Certified correlations of the spin-½ Heisenberg zigzag ladder with unequal legs

Each cell n ∈ ℤ has spins aₙ and bₙ of length ½ (ħ = 1), and

H = Σₙ [aₙ·bₙ + bₙ·aₙ₊₁ − aₙ·aₙ₊₁ + 0.25 bₙ·bₙ₊₁].

Bound the mean of O = aₙ·bₙ, averaged over n, in every ground state, and then other correlations.

Bounds, including those on probabilities, are rounded outwards (lower ones down, upper ones up). Widths and probabilities come from the printed bounds.

The spectrum of O runs from −0.75 to 0.25. A matrix-product state of bond dimension χ = 48 has energy at most U = −1.031 per cell. A ground state of H is a trial state for H + tΣₙO, so if that operator's energy is at least L(t), then t⟨O⟩ ≥ L(t) − U.

For t = 1, that operator is the sum of the translates of

K = 0.4 a₁·b₁ + 1.6 a₂·b₂ + 0.9 b₁·a₂ + 0.1 b₂·a₃ − 0.1 a₁·a₂ − 0.9 a₂·a₃ + 0.25 b₁·b₂.

The sectors of K begin at −1.6751 for total spin ½, −1.215 for 3/2 and 0.5625 for 5/2. So ⟨O⟩ ≥ (−1.676 + 1.031)/1 ≥ −0.645.

For t = −0.5, take

K = 0.5 a₂·b₂ + 0.75 b₁·a₂ + 0.25 b₂·a₃ − 0.75 a₁·a₂ − 0.25 a₂·a₃ + 0.25 b₁·b₂.

The sectors of K begin at −0.9074 for total spin ½, −0.608 for 3/2 and 0.1875 for 5/2. So ⟨O⟩ ≤ (−0.908 + 1.031)/(−0.5) ≤ −0.246.

Averaged over translations, any state's density matrix on the consecutive sites a₁, b₁, a₂, b₂, a₃, b₃, a₄, b₄, a₅, b₅ (written a₁…b₅) has equal marginals on its first and last eight spins. Minimizing the energy over all such matrices, at round values of t picked with hindsight from the optimization below, gives:

t | L(t) | ⟨O⟩
−1 | −0.794 | ≤ −0.237
−0.5 | −0.884 | ≤ −0.294
−0.2 | −0.9730 | ≤ −0.290
0.2 | −1.1517 | ≥ −0.604
0.5 | −1.324 | ≥ −0.586
1 | −1.647 | ≥ −0.616

With t optimized for each side, and shown rounded, the interval closes as follows. Each row rests on separate certificates, which are not printed. Widths are fractions of the operator's spectral range.

best cluster tried of each length, by L(0) | L(0) | best t (lower, upper) | ⟨O⟩ | width | time
a₁…b₂ | −1.188 | 2.35, −1.004 | −0.703 to −0.208 | 50% | 0.04 s
a₁…a₃ | −1.098 | 0.90, −0.623 | −0.644 to −0.253 | 39% | 0.06 s
a₁…b₃ | −1.098 | 0.90, −0.623 | −0.644 to −0.253 | 39% | 0.09 s
a₁…a₄ | −1.068 | 0.537, −0.435 | −0.606 to −0.284 | 32% | 0.1 s
a₁…b₄ | −1.068 | 0.537, −0.43 | −0.606 to −0.284 | 32% | 0.2 s
a₁…a₅ | −1.054 | 0.377, −0.328 | −0.582 to −0.306 | 28% | 0.3 s
a₁…b₅ | −1.054 | 0.377, −0.328 | −0.582 to −0.306 | 28% | 1 s

Without any U, a₁…b₅ allows −0.75 to 0.25; with U = −0.687 (χ = 1), −0.75 to 0.034; with U = −0.986 (χ = 2), −0.660 to −0.209; with U = −1.0253 (χ = 4), −0.596 to −0.290.

The same method bounds other means. The last two columns, from the density matrix that gives L(0) and from the trial state, are uncertified.

operator | spectral range | proved on a₁…b₅ | width | at L(0) | trial state
aₙ·bₙ | 1 | −0.582 to −0.306 | 28% | −0.448 | −0.440
aₙ·aₙ₊₁ | 1 | 0.174 to 0.234 | 6.0% | 0.209 | 0.202
bₙ·bₙ₊₁ | 1 | 0.170 to 0.234 | 6.4% | 0.209 | 0.201
aₙ·bₙ₊₁ | 1 | −0.300 to −0.103 | 20% | −0.210 | −0.187
aₙ·aₙ₊₂ | 1 | 0.091 to 0.213 | 12% | 0.161 | 0.132
bₙ·bₙ₊₂ | 1 | 0.091 to 0.213 | 12% | 0.161 | 0.133
aₙ·bₙ₊₂ | 1 | −0.270 to −0.063 | 21% | −0.174 | −0.120
aₙ·aₙ₊₃ | 1 | 0.055 to 0.213 | 16% | 0.161 | 0.097
bₙ·bₙ₊₃ | 1 | 0.054 to 0.213 | 16% | 0.161 | 0.097

These averages over n have consequences. The spins aₙ and bₙ are entangled for at least some n, as −0.306 < −0.25, the limit for separable states, and form a singlet with mean probability 55.6 to 83.2%. The term 0.25 bₙ·bₙ₊₁ has a positive mean energy, at least 0.042.